Two equal rooms joined by one door

The hard box 0 < x < 10, 0 < y < 6 has a thin hard wall at x = 5, open for 2 < y < 4. Bound the lowest levels of the continuum −∇².

Bounds, including those on the lowest level's shift, are rounded outwards (lower ones down, upper ones up). Gaps and the shift come from the printed numbers.

Without the wall, the first levels are 17π²/450 = 0.3729 and 61π²/900 = 0.6689399. With the door shut, the first is 61π²/900 = 0.6689399. At energy E, the mode sin qy with q = mπ/6 has κ = √(q² − E), and with unit value at the wall and zero at both ends, its slope drops there by D = 2κ coth 5κ.

Weinstein's method lowers the levels by relaxing ψ = 0 on the wall to the single condition ∫gψ dy = 0. Take g = 1 on (0, 1.75), 6 on (1.75, 2), 6 on (4, 4.25) and 1 on (4.25, 6), so that G = ∫g sin qy dy = [1 + 5 cos(7q/4) − 6 cos(2q) + 6 cos(4q) − 5 cos(17q/4) − cos(6q)]/q. At E = 0.572:

m | κ | D | G | G²/D ≤
1 | 0.545751i | −2.4920 | 3.98705 | −6.379
3 | 1.37674 | 2.7535 | 3.0311 | 3.337
5 | 2.5064 | 5.013 | −2.0265 | 0.820
7 | 3.5863 | 7.173 | 1.614 | 0.364
9 | 4.6513 | 9.303 | 2.1588 | 0.501
11 | 5.710 | 11.42 | −2.072 | 0.376
13 | 6.765 | 13.53 | 0.578 | 0.025
15 | 7.817 | 15.63 | 2.270 | 0.330
17 | 8.869 | 17.74 | −1.563 | 0.138
19 | 9.920 | 19.84 | −0.271 | 0.004

The modes that the table skips have G = 0. The later terms add at most 0.470, for a total of at most −0.014. A negative total means that the constraint removes the one level below E, so λ₁ ≥ 0.572. From above, let ψ solve −∇²ψ = Eψ in each room. Across the door it is piecewise linear, with 0 at the ends and 5 at 2.5, 6 at 3 and 5 at 3.5. Its transform is F = [−10 sin(2q) + 8 sin(5q/2) + 4 sin(3q) + 8 sin(7q/2) − 10 sin(4q)]/q². At E = 0.593:

m | κ | D | F | F²D ≤
1 | 0.564663i | −3.428 | 7.785 | −207.7
3 | 1.369 | 2.738 | −6.206 | 105.5
5 | 2.502 | 5.004 | 3.715 | 69.1
7 | 3.5834 | 7.167 | −1.279 | 11.8
9 | 4.649 | 9.298 | −0.329 | 1.1
11 | 5.708 | 11.42 | 0.867 | 8.6
13 | 6.763 | 13.53 | −0.621 | 5.3
15 | 7.816 | 15.63 | 0.119 | 0.3
17 | 8.868 | 17.74 | 0.217 | 0.9
19 | 9.919 | 19.84 | −0.257 | 1.4

The modes that the table skips have F = 0. The later terms add at most 2.3, for a total of at most −1.4. This has the sign of ∫|∇ψ|² − Eψ², so λ₁ ≤ 0.593. With several functions of each kind the sums become matrices, whose negative eigenvalues count the levels. The first row below starts afresh, with a constant g on each piece of wall and a single hat function in each door, and later rows subdivide these, most finely near the wall's tips. Levels that the first row already fixes to within 0.05% are left out.

functions g, ψ | λ₁ | λ₃ | λ₄ | λ₅ | λ₁'s gap/shift | time
2, 1 | 0.531 to 0.605 | 1.35 to 1.50 | 1.464 to 1.492 | 1.491 to 1.576 | 85% | 0.1 s
8, 5 | 0.576 to 0.587 | 1.478 to 1.483 | 1.483 to 1.492 | 1.491 to 1.515 | 13% | 0.1 s
14, 9 | 0.5806 to 0.5834 | 1.480 to 1.481 | 1.491 to 1.492 | 1.494 to 1.504 | 3.2% | 0.1 s
28, 19 | 0.58186 to 0.58211 | 1.480 to 1.481 | 1.491 to 1.492 | 1.498 to 1.500 | 0.29% | 0.3 s

The shift of λ₁ from the shut room is 0.08682 to 0.08708, and the table divides by the first. This shift is also the splitting from the lowest odd state, since that ignores the door.